Order of two Bloch levels at A in a hexagonal lattice with space group P622

A particle in the infinite continuum has H = −∇² + V, with

V = −0.3 C₁ − 0.2 C₂ − 0.1 C₃
C₁ = cos z
C₂ = [cos x + cos y + cos(x − y)] cos z
C₃ = [cos(3x − 2y) − cos(3x − y) − cos(2x − 3y) + cos(2x + y) + cos(x − 3y) − cos(x + 2y)] sin z

The coordinates are the phases bᵢ·r of the cell's reciprocal basis, so ∇² = ∂x² + ∂x∂y + ∂y² + 1.5∂z², with energies in units of ħ²b₁²/2m. Reciprocal vectors G = (h, j, l) have integer entries, and |G|² = h² + hj + j² + 1.5l².

At Bloch vector k = (0, 0, 1/2), sector A is even under (x, y, z) → (−x, −x + y, −z) and (−x + y, y, −z). Sector B is odd under (−x, −x + y, −z) and (−x + y, y, −z). Bound their lowest levels, E_A and E_B, and Δ = E_B − E_A.

Bounds are rounded outwards (lower ones down, upper ones up), and each term in a sum's upper bound is rounded up. Percentages, and bounds on Δ for this V, come from the printed numbers.

Term by term V ≥ −(0.3×1 + 0.2×3 + 0.1×6) = −1.5, and subdividing the cell proves V ≥ v = −0.901.

Sector A has symmetrized waves of kinetic energy 0.375, 1.375, 3.375, …, of which six are needed.

function | kinetic energy t | mean square
f₁ = cos(z/2) | 0.375 | 1/2
f₂ = [cos x + cos y + cos(x − y)] cos(z/2) | 1.375 | 3/4
f₃ = cos(3z/2) | 3.375 | 1/2
f₄ = [cos x + cos y + cos(x − y)] cos(3z/2) | 4.375 | 3/4
f₅ = [cos(3x − 2y) − cos(3x − y) − cos(2x − 3y) + cos(2x + y) + cos(x − 3y) − cos(x + 2y)] sin(z/2) | 7.375 | 3/2
f₆ = [cos(3x − 2y) − cos(3x − y) − cos(2x − 3y) + cos(2x + y) + cos(x − 3y) − cos(x + 2y)] sin(3z/2) | 10.375 | 3/2

C₁f₁ = (1/2) f₁ + (1/2) f₃
C₂f₁ = (1/2) f₂ + (1/2) f₄
C₃f₁ = (1/2) f₅ + (1/2) f₆
Vf₁ = −0.15 f₁ − 0.1 f₂ − 0.15 f₃ − 0.1 f₄ − 0.05 f₅ − 0.05 f₆

So f₁ has energy θ = 0.375 − 0.15 = 0.225, and squared couplings (after normalization) w₂ = 0.1²×(3/2) = 0.015, w₃ = 0.15² = 0.0225, w₄ = 0.1²×(3/2) = 0.015, w₅ = 0.05²×3 = 0.0075 and w₆ = 0.05²×3 = 0.0075. W = V − v is nonnegative with mean 0.751 in f₁, so Cauchy–Schwarz gives W ≥ |Wf₁⟩⟨Wf₁|/⟨f₁, Wf₁⟩ (Aronszajn). This rank-one term lifts the lowest level of −∇² + v from −0.526 to at least E, for any E between that and the next level, 0.474, at which Σ w/(t + v − E) ≤ 0.751²/(E + 0.526) − 0.751. At E = 0.165 the left side is 0.015/0.309 + 0.0225/2.309 + 0.015/3.309 + 0.0075/6.309 + 0.0075/9.309 ≤ 0.0486 + 0.0098 + 0.0046 + 0.0012 + 0.0009 = 0.0651 and the right is at least 0.0652, so E_A ≥ 0.165. V averages −0.25 in f₂, so f₁ + u f₂ has energy (0.225 − 0.3 u + 1.6875 u²)/(1 + 1.5 u²), and u = 0.11 gives E_A ≤ 0.209.

Sector B starts at t = 0.375, 1.375, 3.375, …, of which six are needed.

function | t | mean square
g₁ = sin(z/2) | 0.375 | 1/2
g₂ = [cos x + cos y + cos(x − y)] sin(z/2) | 1.375 | 3/4
g₃ = sin(3z/2) | 3.375 | 1/2
g₄ = [cos x + cos y + cos(x − y)] sin(3z/2) | 4.375 | 3/4
g₅ = [cos(3x − 2y) − cos(3x − y) − cos(2x − 3y) + cos(2x + y) + cos(x − 3y) − cos(x + 2y)] cos(z/2) | 7.375 | 3/2
g₆ = [cos(3x − 2y) − cos(3x − y) − cos(2x − 3y) + cos(2x + y) + cos(x − 3y) − cos(x + 2y)] cos(3z/2) | 10.375 | 3/2

C₁g₁ = −(1/2) g₁ + (1/2) g₃
C₂g₁ = −(1/2) g₂ + (1/2) g₄
C₃g₁ = (1/2) g₅ − (1/2) g₆
Vg₁ = 0.15 g₁ + 0.1 g₂ − 0.15 g₃ − 0.1 g₄ − 0.05 g₅ + 0.05 g₆

Here θ = 0.375 + 0.15 = 0.525, and w₂ = 0.1²×(3/2) = 0.015, w₃ = 0.15² = 0.0225, w₄ = 0.1²×(3/2) = 0.015, w₅ = 0.05²×3 = 0.0075 and w₆ = 0.05²×3 = 0.0075. Now W has mean 1.051, and E = 0.37 lies between −0.526 and 0.474. The sum is 0.015/0.104 + 0.0225/2.104 + 0.015/3.104 + 0.0075/6.104 + 0.0075/9.104 ≤ 0.145 + 0.011 + 0.005 + 0.002 + 0.001 = 0.164, against 1.051²/0.896 − 1.051 ≥ 0.181, so E_B ≥ 0.37. V averages 0.25 in g₂, so g₁ + u g₂ has energy (0.525 + 0.3 u + 2.4375 u²)/(1 + 1.5 u²), and u = −0.09 gives E_B ≤ 0.52.

So far 0.161 ≤ Δ ≤ 0.355, which already puts A lower. Now let P project on a sector's n functions of least kinetic energy, listed above or not. Ritz's upper bound ignores the rest. Schur's lower bound keeps the couplings to them, but lowers V to −0.901 among them. Aronszajn's lowers W = V + 0.901 ≥ 0 to WP(PWP)⁻¹PW, and also bounds the second level, which Temple's inequality needs.

sector | n | Ritz (upper) | Schur | Aronszajn | Temple | (upper − best lower)/splitting | time
A | 1 | 0.225 | 0.160 | 0.165 | 0.008 | 19% | 5 ms
A | 4 | 0.2000 | 0.1907 | 0.1911 | 0.1589 | 2.9% | 5 ms
A | 10 | 0.19317 | 0.19240 | 0.19240 | 0.18545 | 0.25% | 5 ms
A | 22 | 0.1924737 | 0.1924704 | 0.1924704 | 0.1924178 | 0.0011% | 7 ms
B | 1 | 0.53 | 0.36 | 0.37 | −0.21 | 52% | 5 ms
B | 4 | 0.5051 | 0.4994 | 0.4995 | 0.4806 | 1.8% | 4 ms
B | 10 | 0.50133 | 0.50042 | 0.50042 | 0.49397 | 0.30% | 5 ms
B | 22 | 0.5005095 | 0.5005066 | 0.5005066 | 0.5004684 | 0.00094% | 7 ms

Hence 0.3080329 ≤ Δ ≤ 0.3080391, and A is lower. Among all the levels at this k (uncertified), E_A is band 1 and E_B is band 2.

First-order perturbation theory gives Δ = 0.3. Second order gives 0.225 − 0.015/1 − 0.0225/3 − 0.015/4 − 0.0075/7 − 0.0075/10 ≈ 0.1969 for A, which is provably too high, by about 1.4% of |Δ|. For B it gives 0.525 − 0.015/1 − 0.0225/3 − 0.015/4 − 0.0075/7 − 0.0075/10 ≈ 0.4969, which is provably too low, by about 1.2% of |Δ|.

With λV in place of V, second order predicts Δ ≈ 0.3 λ.

λ | predicted | certified Δ
−1 | −0.300 | [−0.309, −0.308]
0.25 | 0.0750 | [0.0751, 0.0752]
0.5 | 0.150 | [0.151, 0.152]
1 | 0.300 | [0.308, 0.309]
2 | 0.600 | [0.660, 0.661]
4 | 1.20 | [1.56, 1.57]